Bounds on LiH₆⁷⁺ (centred hexagon, R = 1.5 bohr) carried over from other molecules

Two electrons move in the continuum around fixed nuclei: Li, H(2), H(3), H(4), H(5) and H(6) go round a regular hexagon, at a distance R from H(1) at its centre, where R = 1.5. In atomic units Ĥ = h₁ + h₂ + 1/r₁₂, with h = −∇²/2 − 1/r_H(1) − 3/r_Li − 1/r_H(2) − 1/r_H(3) − 1/r_H(4) − 1/r_H(5) − 1/r_H(6). Energies omit the nuclear repulsion, 9·1/1.5 + 3·3/1.5 + 4·1/2.598 + 2·3/2.598 + 2·1/3 + 3/3 ≈ 17.516. The point group is C2v, with H(1) at (0, 0, −0.33), Li at (0, 0, 1.17), H(2) at (0, 1.30, 0.42), H(3) at (0, 1.30, −1.08) and H(4) at (0, 0, −1.83) and the others placed by symmetry. How well do certified results for other charges and sizes bound the energy E of its lowest singlet and triplet, with no new integral?

Bounds are rounded outwards (lower ones down, upper ones up), with L/κ and its weighted sum rounded down and the cost of missing charge up. Percentages come from the printed numbers.

Let another molecule have the certified lower bound L, and fit on some of these centres when enlarged κ times. Scaling gives κT − ΣZ/r + 1/r₁₂ ≥ L/κ with its charges Z, where T is the kinetic energy. Averaging over equivalent placings shares those charges out. From a library of solved molecules of comparable charge and size, a linear program picks some, with weights w that use no more repulsion than Ĥ has (Σw ≤ 1), and leave a share t = 1 − Σwκ ≥ 0 of T. If charges totalling z are missing once w is rounded down, they and tT are bounded like a hydrogenic atom, which costs z²/t for singlets and 5z²/(8t) for triplets. Then E is at least Σ wL/κ less that cost. Each row names a molecule, its charges and the centres that it is put on, and κ is the first two centres' distance here over that in the molecule (rounded up if irrational). The linear program is run with molecules of up to two, six and then seven centres, and a run is left out if it closes under a tenth of the remaining gap to the direct upper bound below.

singlets of diatomics | L | κ | Z at H(1) | Z at Li | Z at H(2) | Z at H(3) | Z at H(4) | L/κ | w
Li₂⁴⁺ (3, 3) on H(1), Li | −10.670 | 1.5/3 = 0.5 | 3 | 3 | 0 | 0 | 0 | −21.340 | 0.198
Li₂⁴⁺ (3, 3) on H(1), H(4) | −10.670 | 1.5/3 = 0.5 | 3 | 0 | 0 | 0 | 3 | −21.340 | 0.134
Li₂⁴⁺ (3, 3) on Li, H(2) | −10.670 | 1.5/3 = 0.5 | 0 | 3 | 1.5 | 0 | 0 | −21.340 | 0.134
N₂¹²⁺ (7, 7) on Li, H(3) | −57.682 | 2.598076/1.5 ≈ 1.73206 | 0 | 7 | 0 | 3.5 | 0 | −33.303 | 0.285
N₂¹²⁺ (7, 7) on H(2), H(4) | −57.682 | 2.598076/1.5 ≈ 1.73206 | 0 | 0 | 3.5 | 0 | 7 | −33.303 | 0.085
N₂¹²⁺ (7, 7) on H(2), H(6) | −57.682 | 2.598076/1.5 ≈ 1.73206 | 0 | 0 | 7 | 0 | 0 | −33.303 | 0.071
weighted sum |  | 0.99683846 | 0.996 | 2.991 | 0.9955 | 0.9975 | 0.997 | −24.6311 | 0.907

With z = 0.004 + 0.009 + 2·0.0045 + 2·0.0025 + 0.003 and t = 0.00316154, E ≥ −24.6311 − 0.2847 = −24.9158.

singlets of up to six centres | L | κ | Z at H(1) | Z at Li | Z at H(2) | Z at H(3) | Z at H(4) | L/κ | w
Be₂Li⁹⁺ (4, 3, 4) on Li, H(1), H(3) | −24.262 | 1.5/1.25 = 1.2 | 3 | 4 | 0 | 2 | 0 | −20.219 | 1/7
B₃¹³⁺ (5, 5, 5) on H(2), Li, H(6) | −43.253 | 1.5/1 = 1.5 | 0 | 5 | 5 | 0 | 0 | −28.836 | 3/49
Be₂Li⁹⁺ (4, 3, 4) on Li, H(1), H(4) | −23.817 | 1.5/1.25 = 1.2 | 3 | 4 | 0 | 0 | 4 | −19.848 | 5/49
B₃¹³⁺ (5, 5, 5) on H(1), Li, H(2) | −46.156 | 1.5/1 = 1.5 | 5 | 5 | 2.5 | 0 | 0 | −30.771 | 2/49
HeH₅⁵⁺ (2, 1, 1, 1, 1, 1) on Li, H(2), H(3), H(4), H(5), H(6) | −6.725 | 1.5/2 = 0.75 | 0 | 2 | 1 | 1 | 1 | −8.967 | 22/49
LiH₅⁶⁺ (3, 1, 1, 1, 1, 1) on Li, H(2), H(3), H(4), H(5), H(6) | −12.223 | 1.5/1.5 = 1 | 0 | 3 | 1 | 1 | 1 | −12.223 | 1/7
LiHe₂H⁶⁺ (1, 3, 2, 2) on H(1), Li, H(3), H(5) | −12.901 | 1.5/1.25 = 1.2 | 1 | 3 | 0 | 2 | 0 | −10.751 | 3/49
weighted sum |  | 1 | 1 | 3 | 1 | 1 | 1 | −14.3656 | 1

No charge is missing, so E ≥ −14.3656. From above, the library's best singlet trial function for this shape, that of H₇⁵⁺ (1, 1, 1, 1, 1, 1, 1) on H(1), Li, H(2), H(3), H(4), H(5), H(6), with κ = 0.75, has T ≤ 1.216, 1/r₁₂ ≤ 0.549 and Σ1/r ≥ 1.878 at H(1) and 1.043 at Li/H(2)/H(3)/H(4)/H(5)/H(6), so E ≤ 1.216/0.75² + (0.549 − 1.878 − 8·1.043)/0.75 ≤ −10.735.

triplets of diatomics | L | κ | Z at H(1) | Z at Li | Z at H(2) | Z at H(3) | Z at H(4) | L/κ | w
Li₂⁴⁺ (3, 3) on Li, H(2) | −10.670 | 1.5/3 = 0.5 | 0 | 3 | 1.5 | 0 | 0 | −21.340 | 0.349
B₂⁸⁺ (5, 5) on Li, H(3) | −29.508 | 2.598076/2 ≈ 1.29904 | 0 | 5 | 0 | 2.5 | 0 | −22.716 | 0.367
B₂⁸⁺ (5, 5) on H(2), H(6) | −29.508 | 2.598076/2 ≈ 1.29904 | 0 | 0 | 5 | 0 | 0 | −22.716 | 0.083
C₂¹⁰⁺ (6, 6) on H(1), H(3) | −44.837 | 1.5/1.25 = 1.2 | 6 | 0 | 0 | 3 | 0 | −37.365 | 0.013
C₂¹⁰⁺ (6, 6) on H(1), H(4) | −44.837 | 1.5/1.25 = 1.2 | 6 | 0 | 0 | 0 | 6 | −37.365 | 0.153
C₂¹⁰⁺ (6, 6) on Li, H(2) | −44.837 | 1.5/1.25 = 1.2 | 0 | 6 | 3 | 0 | 0 | −37.365 | 0.018
C₂¹⁰⁺ (6, 6) on H(3), H(4) | −44.837 | 1.5/1.25 = 1.2 | 0 | 0 | 0 | 3 | 6 | −37.365 | 0.013
weighted sum |  | 0.995468 | 0.996 | 2.99 | 0.9925 | 0.9955 | 0.996 | −25.0308 | 0.996

With z = 0.004 + 0.01 + 2·0.0075 + 2·0.0045 + 0.004 and t = 0.004532, E ≥ −25.0308 − 0.2433 = −25.2741.

triplets of up to six centres | L | κ | Z at H(1) | Z at Li | Z at H(2) | Z at H(3) | Z at H(4) | L/κ | w
B₃¹³⁺ (5, 5, 5) on Li, H(1), H(3) | −42.277 | 1.5/1 = 1.5 | 5 | 5 | 0 | 2.5 | 0 | −28.185 | 0.08
B₃¹³⁺ (5, 5, 5) on Li, H(1), H(4) | −41.816 | 1.5/1 = 1.5 | 5 | 5 | 0 | 0 | 5 | −27.878 | 0.04
B₃¹³⁺ (5, 5, 5) on H(1), Li, H(2) | −44.750 | 1.5/1 = 1.5 | 5 | 5 | 2.5 | 0 | 0 | −29.834 | 0.08
HeH₅⁵⁺ (2, 1, 1, 1, 1, 1) on Li, H(2), H(3), H(4), H(5), H(6) | −6.423 | 1.5/2 = 0.75 | 0 | 2 | 1 | 1 | 1 | −8.564 | 0.4
LiH₅⁶⁺ (3, 1, 1, 1, 1, 1) on Li, H(2), H(3), H(4), H(5), H(6) | −10.658 | 1.5/1.5 = 1 | 0 | 3 | 1 | 1 | 1 | −10.658 | 0.4
weighted sum |  | 1 | 1 | 3 | 1 | 1 | 1 | −13.4455 | 1

No charge is missing, so E ≥ −13.4455. From above, the library's best triplet trial function for this shape, that of H₇⁵⁺ (1, 1, 1, 1, 1, 1, 1) on H(1), Li, H(2), H(3), H(4), H(5), H(6), with κ = 0.75, has T ≤ 1.524, 1/r₁₂ ≤ 0.396 and Σ1/r ≥ 1.556 at H(1) and 1.058 at Li/H(2)/H(3)/H(4)/H(5)/H(6), so E ≤ 1.524/0.75² + (0.396 − 1.556 − 8·1.058)/0.75 ≤ −10.122.

Solving this system directly shows the losses. In brackets is each bound's distance from the direct upper bound, relative to the ionization energy (the ion's ground energy, from a separate trial function, less this level's upper bound: −7.655 + 13.669 = 6.014 for ¹A₁, −7.655 + 12.456 = 4.801 for ³A₁):

spin | direct enclosure | direct, without electron repulsion | carried lower bounds | carried upper bound
singlet | [−13.6697728, −13.6696896] | −15.316 (27%) | −24.9158 (187%), −14.3656 (12%) | −10.735 (49%)
triplet | [−12.456841, −12.456426] | −13.080 (13%) | −25.2741 (267%), −13.4455 (21%) | −10.122 (49%)